Bounds without integrals for a linear-plus-quadratic potential in five dimensions

(a) A particle in five dimensions has H = −∇² + V with V = r² + r/4 (ħ²/2m = 1). E₀ is its lowest energy. Enclose E₀ between the extremes of local energies.
(b) As in (a), with V = r² + r/2.
(c) As in (a), with V = r² + 2r.

Bounds are rounded outwards (lower ones down, upper ones up). Gaps and percentages come from the rounded numbers as printed.

(a) The ground state has no node, so work among radial states. Here ∇²ψ = ψ″ + 4ψ′/r, with weight r⁴.

The positive function φ = exp(−∫W dr) has the local energy U = Hφ/φ = V + div W − W², where div W = W′ + 4W/r. Barta's inequality gives E₀ ≥ inf U. If φ has finite energy, its energy is an average of U, so E₀ ≤ sup U too.

With W = ar, U = (1 − a²)r² + r/4 + 5a, and inf U is largest near a = 1.00. For W = r,
  div W = 5 and W² = r²
  U = r/4 + 5
  U − 5 = r/4 ≥ 0
so E₀ ≥ 5.

The same form can make sup U small instead. For W = 26r/25,
  div W = 26/5 and W² = 676r²/625
  U = −51r²/625 + r/4 + 26/5
  863/160 − U = 51r²/625 − r/4 + 31/160 = (5/62)(r − 31/20)² + 37r²/38750 ≥ 0
so E₀ ≤ 863/160 < 5.394. Here φ = e^(−13r²/25) decays.

With W = br + a, U = (1 − b²)r² + (1/4 − 2ab)r + 5b − a² + 4a/r, and inf U is largest near a = 0.0611 and b = 1.00. For W = r + 1/15,
  div W = 5 + 4/(15r) and W² = r² + 2r/15 + 1/225
  U = 7r/60 + 1124/225 + 4/(15r)
  r(U − 4811/900) = 7r²/60 − 7r/20 + 4/15 = (7/60)(r − 3/2)² + 1/240 ≥ 0
so E₀ ≥ 4811/900 > 5.345.

So 5.345 ≤ E₀ ≤ 5.394, a gap of 0.91% of the zero-point energy. Numerically (uncertified) E₀ ≈ 5.3726. On the same scale the lower bounds 5.000 and 5.345 miss it by 6.9% and 0.51%, and the upper by 0.40%.

(b) With W = ar, U = (1 − a²)r² + r/2 + 5a, and inf U is largest near a = 1.00. For W = r,
  div W = 5 and W² = r²
  U = r/2 + 5
  U − 5 = r/2 ≥ 0
so E₀ ≥ 5.

The same form can make sup U small instead. For W = 13r/12,
  div W = 65/12 and W² = 169r²/144
  U = −25r²/144 + r/2 + 65/12
  1733/300 − U = 25r²/144 − r/2 + 9/25 = (25/144)(r − 36/25)² ≥ 0
so E₀ ≤ 1733/300 < 5.777. Here φ = e^(−13r²/24) decays.

With W = br + a, U = (1 − b²)r² + (1/2 − 2ab)r + 5b − a² + 4a/r, and inf U is largest near a = 0.120 and b = 1.00. For W = r + 1/8,
  div W = 5 + 1/(2r) and W² = r² + r/4 + 1/64
  U = r/4 + 319/64 + 1/(2r)
  r(U − 91/16) = r²/4 − 45r/64 + 1/2 = (1/4)(r − 45/32)² + 23/4096 ≥ 0
so E₀ ≥ 91/16 > 5.687.

So 5.687 ≤ E₀ ≤ 5.777, a gap of 1.6% of the zero-point energy. Numerically (uncertified) E₀ ≈ 5.7384. On the same scale the lower bounds 5.000 and 5.687 miss it by 13% and 0.90%, and the upper by 0.67%.

(c) With W = a, U = r² + 2r − a² + 4a/r, and inf U is largest near a = 1.64. For W = 2,
  div W = 8/r and W² = 4
  U = r² + 2r − 4 + 8/r
  r(U − 32/5) = r³ + 2r² − 52r/5 + 8 = (r − 4/3)²(r + 131/30) + (3/10)(r − 8/9)² ≥ 0
so E₀ ≥ 32/5 = 6.4.

With W = br + a, U = (1 − b²)r² + (2 − 2ab)r + 5b − a² + 4a/r, and inf U is largest near a = 0.425 and b = 1.00. For W = r + 1/2,
  div W = 5 + 2/r and W² = r² + r + 1/4
  U = r + 19/4 + 2/r
  r(U − 515/68) = r² − 48r/17 + 2 = (r − 24/17)² + 2/289 ≥ 0
so E₀ ≥ 515/68 > 7.57.

The same form can make sup U small instead. For W = 4r/3 − 1/30,
  div W = 20/3 − 2/(15r) and W² = 16r²/9 − 4r/45 + 1/900
  U = −7r²/9 + 94r/45 + 5999/900 − 2/(15r)
  r(399/50 − U) = 7r³/9 − 94r²/45 + 1183r/900 + 2/15 = (7/9)r(r − 7/5)² + (4/45)(r − 189/160)² + 893/96000 ≥ 0
so E₀ ≤ 399/50 = 7.98. Here φ = e^(r/30 − 2r²/3) decays.

So 7.57 ≤ E₀ ≤ 7.98, a gap of 5.3% of the zero-point energy. Numerically (uncertified) E₀ ≈ 7.809. On the same scale the lower bounds 6.40 and 7.57 miss it by 18% and 3.1%, and the upper by 2.2%.